Building the Kantorovich potential of six electrons on 13 sites of a body-centred cubic lattice

A finite lattice model has six electrons, at most one per site. With coordinates in units of 1/√3, the sites are A (2,4,0), B (1,3,1), C (1,5,1), D (2,2,2), E (2,4,2), F (1,1,3), G (3,3,3), H (3,5,3), J (0,0,4), K (2,0,4), L (2,2,4), M (2,6,4), P (1,1,5). The screened pair energy 100 exp(−r/3)/r is rounded to w = 72, 59, 36, 28, 26, 20, 17, 16, 14, 12, 10, 9, 9, 8 at squared distances r² = 1, 4/3, 8/3, 11/3, 4, 16/3, 19/3, 20/3, 8, 9, 32/3, 35/3, 12, 40/3. The mean occupations are ρ = A 0.4, B 0.6, C 0.4, D 0.6, E 0.6, F 0.6, G 0.6, H 0.4, J 0.2, K 0.4, L 0.6, M 0.2, P 0.4. A plan is a mixture of configurations (lists of occupied sites) with these means, and V is the least mean repulsion of any plan. No quantum state with these occupations has less.

The pair energies are
   B  C  D  E  F  G  H  J  K  L  M  P
A 72 72 36 59 17 28 28  9 10 16 16  9
B    59 72 72 36 36 26 17 17 28 17 16
C       28 72 16 26 36  9  9 17 28 10
D          59 72 72 28 26 36 59 16 28
E             28 72 72 14 16 36 36 17
F                36 16 72 72 72 12 59
G                   59 17 28 72 28 26
H                       9 12 28 72 14
J                         59 36  8 72
K                            59  9 72
L                               20 72
M                                  12

Given any potential u on the sites, call a configuration's repulsion minus its sum of u its net energy. If c is the lowest of the 1716 net energies, averaging gives V ≥ c + Σ u_i ρ_i. Start from the potential of ρ less the one unit of charge nearest the site (its own first), rounded: u = A 146, B 200, C 146, D 242, E 236, F 206, G 220, H 146, J 116, K 148, L 219, M 91, P 146. The lowest is ADEJLM, with c = 446 − 146 − 242 − 236 − 116 − 219 − 91 = −604, so V ≥ −604 + 1128 = 524.

If every lowest configuration has at most k electrons in a set S, but ρ(S) > k, raising u on S by δ gains δ(ρ(S) − k), until a fuller configuration ties. Each step scans many sets for an S with a large gain. It lists the configurations that are lowest, then one that ties with them soonest and its present net energy.
1. S = BCDFGKL has ρ = 3.8 but gets 2 from ADEJLM. ADEKLM has 3 there, at 483 − 146 − 242 − 236 − 148 − 219 − 91 = −599, so δ = 5. Now u = (146, 205, 151, 247, 236, 211, 225, 146, 116, 153, 224, 91, 146), c = −614, V ≥ 533.
2. S = BCDEFGJKL has ρ = 4.6 but gets 4 from ADEJLM, ADEKLM. BCDHKL has 5 there, at 514 − 205 − 151 − 247 − 146 − 153 − 224 = −612, so δ = 2. Now u = (146, 207, 153, 249, 238, 213, 227, 146, 118, 155, 226, 91, 146), c = −622, V ≥ 534.2.
3. S = ABCDEFGJKLP has ρ = 5.4 but gets 5 from ADEJLM, ADEKLM, BCDHKL. BCDGJL has 6 there, at 574 − 207 − 153 − 249 − 227 − 118 − 226 = −606, so δ = 16. Now u = (162, 223, 169, 265, 254, 229, 243, 146, 134, 171, 242, 91, 162), c = −702, V ≥ 540.6.
4. S = EFHL has ρ = 2.2 but gets at most 2 from ADEJLM, ADEKLM, BCDGJL, BCDHKL. ADEFLM has 3 there, at 554 − 162 − 265 − 254 − 229 − 242 − 91 = −689, so δ = 13. Now u = (162, 223, 169, 265, 267, 242, 243, 159, 134, 171, 255, 91, 162), c = −728, V ≥ 543.2.
5. S = ABDFGJK has ρ = 3.4 but gets 3 from ADEFLM, ADEJLM, ADEKLM, BCDHKL, BCFGHL. ADEJKL has 4 there, at 530 − 162 − 265 − 267 − 134 − 171 − 255 = −724, so δ = 4. Now u = (166, 227, 169, 269, 267, 246, 247, 159, 138, 175, 255, 91, 162), c = −740, V ≥ 544.8.
6. S = BEP has ρ = 1.6 but gets 1 from ADEFLM, ADEJKL, ADEJLM, ADEKLM, BCDHKL, BCFGHL. ADEFGP has 2 there, at 618 − 166 − 269 − 267 − 246 − 247 − 162 = −739, so δ = 1. Now u = (166, 228, 169, 269, 268, 246, 247, 159, 138, 175, 255, 91, 163), c = −741, V ≥ 545.4.
7. S = BDFGJKLMP has ρ = 4.2 but gets 4 from ADEFGP, ADEFLM, ADEJKL, ADEJLM, ADEKLM, BCDHKL, BCFGHL, BCFGHP, BEFHKL, CDEFGP. BEFGKM has 5 there, at 515 − 228 − 268 − 246 − 247 − 175 − 91 = −740, so δ = 1. Now u = (166, 229, 169, 270, 268, 247, 248, 159, 139, 176, 256, 92, 164), c = −745, V ≥ 545.6.

The lowest configurations can now be mixed into ρ, and such a plan attains the bound:
probability | configuration | repulsion | sum of u
0.2 | ADEFGP | 618 | 1363
0.2 | ADEJKL | 530 | 1275
0.2 | BCDHKL | 514 | 1259
0.2 | BCFGHL | 563 | 1308
0.2 | BEFGMP | 503 | 1248
Hence V = 0.2·618 + 0.2·530 + 0.2·514 + 0.2·563 + 0.2·503 = 545.6, which is 124.12 below the mean field, Σ_{i<j} w_ij ρ_i ρ_j = 669.72. Relative to that 124.12, the gap was 17% initially, 9.2% after step 2, 1.9% after step 4 and 0.16% after step 6.

Since c doesn't depend on ρ, the same u is a tangent bound for every other density:
charge moved | tangent bound | exact | an optimal plan
0.2 from K to B | 545.6 + 0.2·53 = 556.2 | 558.6 | 0.2 ABEFGL + 0.2 ADEFGP + 0.2 BCDHJL + 0.2 BCDHKL + 0.2 BEFGMP
0.2 from M to B | 545.6 + 0.2·137 = 573 | 574.6 | 0.4 BCDHKL + 0.2 ABEFGP + 0.2 ADEFGP + 0.2 BEFGJL
0.4 from C to H | 545.6 − 0.4·10 = 541.6 | 552 | 0.2 ADEHKL + 0.2 ADFGHP + 0.2 BDGHJL + 0.2 BEFGMP + 0.2 BEFHKL
0.4 from P to K | 545.6 + 0.4·12 = 550.4 | 552.6 | 0.2 ADEFGK + 0.2 ADEJKL + 0.2 BCDHKL + 0.2 BCFGHL + 0.2 BEFGKM